Josephson array at offset charge 2/5 on the zigzag chain: moment bootstrap

On the infinite zigzag chain (short bonds join i to i + 1, and long bonds i to i + 2), each site has a phase θ and an integer charge n = −i∂/∂θ. A site has 2 short bonds and 2 long bonds. With ν = n − 2/5 and θ_ij = θ_i − θ_j,
H = ½ Σ ν_i² − ¼ Σ_short cos θ_ij − (1/16) Σ_long cos θ_ij.
Bound the ground-state energy per site, e.

Bounds and proved ranges are rounded outwards (lower ends down, upper ends up). Gaps come from the rounded bounds.

A first lower bound is an uncertainty relation. Let C + iS = ¼ Σ_short exp i(θ − θ_j) + (1/16) Σ_long exp i(θ − θ_j) around a site, so that C² + S² ≤ 25/64. For A = ν − i(2/3)S, A†A ≥ 0 reads ν² ≥ (2/3)C − (4/9)S². A site's energy is at least ½ν² − ½C ≥ (2/9)C² − (1/6)C − 25/288, so e ≥ −17/144. Using instead ν² ≥ 0.16 and C ≤ 5/8 gives −0.2325.

Trial states give the upper bounds 0.0181 from a mean-field product with ⟨n⟩ = 0.35 and |⟨exp iθ⟩| = 0.63; 0.0075 from a product of clusters of 4 sites; 0.0042, 0.0005, 0.0002 and 0.0001 from matrix-product states of bond dimension 2, 4, 8 and 12.

The bootstrap works with the moments of a large periodic lattice's ground state, which stays a ground state when averaged over the space group, complex conjugation and the global phase. Let 1 be a neighbour of site 0 across a short bond and 2 be a neighbour across a long bond, with a prime for another such neighbour, and average over the choices. Products are Weyl-ordered. Then
e = ½⟨ν²⟩ − ¼⟨cos(θ₀ − θ₁)⟩ − (1/16)⟨cos(θ₀ − θ₂)⟩.
Minimizing this under constraints that the ground state obeys gives a lower bound. For any operators O, the matrix ⟨O†O′⟩ is positive (positivity), and ⟨[H, O]⟩ = 0 (stationarity). As no O can lower the energy, the matrix G(O, O′) = ½⟨O†[H, O′] + O′†[H, O]⟩ is positive too (stability). For example,
⟨[H, ν₀ exp i(θ₀ − θ₁)]⟩ = −1/8 − (1/8)⟨cos(θ₁ − θ₁′)⟩ − (1/16)⟨cos(θ₁ − θ₂)⟩ − ⟨ν₀ν₁ cos(θ₀ − θ₁)⟩ + ⟨ν₀² cos(θ₀ − θ₁)⟩ + (1/8)⟨cos(2θ₀ − 2θ₁)⟩ + (1/8)⟨cos(2θ₀ − θ₁ − θ₁′)⟩ + (1/16)⟨cos(2θ₀ − θ₁ − θ₂)⟩ = 0
⟨[H, ν₀ exp i(θ₀ − θ₂)]⟩ = −1/32 − ¼⟨cos(θ₁ − θ₂)⟩ − (1/32)⟨cos(θ₂ − θ₂′)⟩ − ⟨ν₀ν₂ cos(θ₀ − θ₂)⟩ + ⟨ν₀² cos(θ₀ − θ₂)⟩ + (1/32)⟨cos(2θ₀ − 2θ₂)⟩ + ¼⟨cos(2θ₀ − θ₁ − θ₂)⟩ + (1/32)⟨cos(2θ₀ − θ₂ − θ₂′)⟩ = 0
G(exp(iθ), exp(iθ)) = 1/2 + ⟨ν⟩
G(exp(−iθ), exp(−iθ)) = 1/2 − ⟨ν⟩
G(exp i(θ₀ − θ₁), exp i(θ₀ − θ₁)) = 1

The first rung is positivity for the operators 1, ν₀, and ν_j and exp ±iθ_0j for the 4 neighbours j of site 0. Later rungs add stationarity and stability, which grow with the moments in use, and these groups of operators (not counting any that the first rung has):
phases (29 operators): exp iθ within seven steps
far (42 operators): ν and exp iθ_ij on bonds with an end within two steps
two-step (20 operators): exp iθ_ik for two-step paths ijk that contain site 0
doubles (44 operators): exp 2iθ_ij on bonds at site 0, and exp ±i(θ_ji + θ_jk) for paths ijk that contain site 0
kicks (52 operators): exp iθ_i times 1, ν_i, ν_j or exp iθ_ij, and adjoints, on the same bonds
currents (16 operators): ν_i exp ±iθ_ij there
integers: ⟨O†N(N − 1)O′⟩ is positive for phase factors O, as N = n₀ or n₀ + n_j is a whole number
Each dual certificate is checked in interval arithmetic. Its residual is controlled by a priori bounds from ⟨ν²⟩ ≤ 0.79, which holds because e is at most the energy of n = 0.

Each row keeps the earlier constraints. Where there was a choice, the first column shows the gap that each candidate would leave, and the best was taken. Gaps to 0.0001 are relative to the best trial state's gain over the state n = 0, which is 0.08 − 0.0001 = 0.0799.
gap if added | added | moments | largest matrix | e ≥ | gap | seconds (other candidates excluded)
– | first rung | 23 | 14 | −0.0842 | 106% | 0.02
phases 106%, far 99%, two-step 95%, doubles 73%, kicks 69%, currents 69%, integers 84%, stationarity 106%, stability 106% | kicks | 85 | 26 | −0.0547 | 69% | 0.04
phases 68%, far 67%, two-step 67%, doubles 69%, currents 69%, integers 33%, stationarity 67%, stability 69% | integers | 151 | 26 | −0.0260 | 33% | 0.05
phases 33%, far 32%, two-step 32%, doubles 33%, currents 26%, stationarity 29%, stability 33% | currents | 155 | 30 | −0.0208 | 26% | 0.06
phases 26%, far 21%, two-step 21%, doubles 23%, stationarity 25%, stability 26% | two-step | 428 | 50 | −0.0163 | 21% | 0.2
phases 21%, far 19%, doubles 18%, stationarity 20%, stability 21% | doubles | 683 | 94 | −0.0146 | 18% | 0.6
phases 18%, far 17%, stationarity 17%, stability 18% | far | 974 | 130 | −0.0133 | 17% | 1
phases 17%, stationarity 15%, stability 17% | stationarity | 974 | 130 | −0.0119 | 15% | 2
phases 15%, stability 15% | phases | 1079 | 130 | −0.0119 | 15% | 2
– | stability | 1442 | 130 | −0.0119 | 15% | 3
The last rung has 98 stationarity equations. Its gap is 55% without integers, 24% without currents, 18% without doubles, 17% without far, 17% without stationarity, 16% without two-step and still 15% without any one of kicks, stability or phases.

Some optimal moments of the first and last rungs follow. They are uncertified, and quantities at an optimum use their unrounded values. Extremizing a moment on the last rung, with the energy held below the best trial state's, proves a range for it. A dash marks a first-rung moment that isn't in e.
moment | first rung | last rung | proved range
⟨ν⟩ | – | −0.05 | −0.23 to 0.14
⟨ν²⟩ | 0.121 | 0.272 | 0.233 to 0.324
⟨cos(θ₀ − θ₁)⟩ | 0.47 | 0.49 | 0.38 to 0.54
⟨cos(θ₀ − θ₂)⟩ | 0.43 | 0.42 | 0.27 to 0.50
⟨ν₀ν₁⟩ | – | −0.07 | −0.16 to 0.03
⟨cos(2θ₀ − 2θ₁)⟩ | – | 0.049 | 0.003 to 0.094
The mean charge ⟨n⟩ = ⟨ν⟩ + 2/5 is strictly between 0 and 1, which excludes a Mott insulator of integer filling. In all, −0.0119 ≤ e ≤ 0.0001.

With kicks, integers, currents, two-step and doubles added, at other Josephson couplings:
factor | e ≥ | trial state's e | ⟨ν⟩
1/4 | 0.07766 | 0.07784 | −0.401 to −0.366
1/2 | 0.0553 | 0.0626 | −0.33 to 0.04
2 | −0.187 | −0.162 | −0.25 to 0.23
4 | −0.600 | −0.575 | −0.22 to 0.22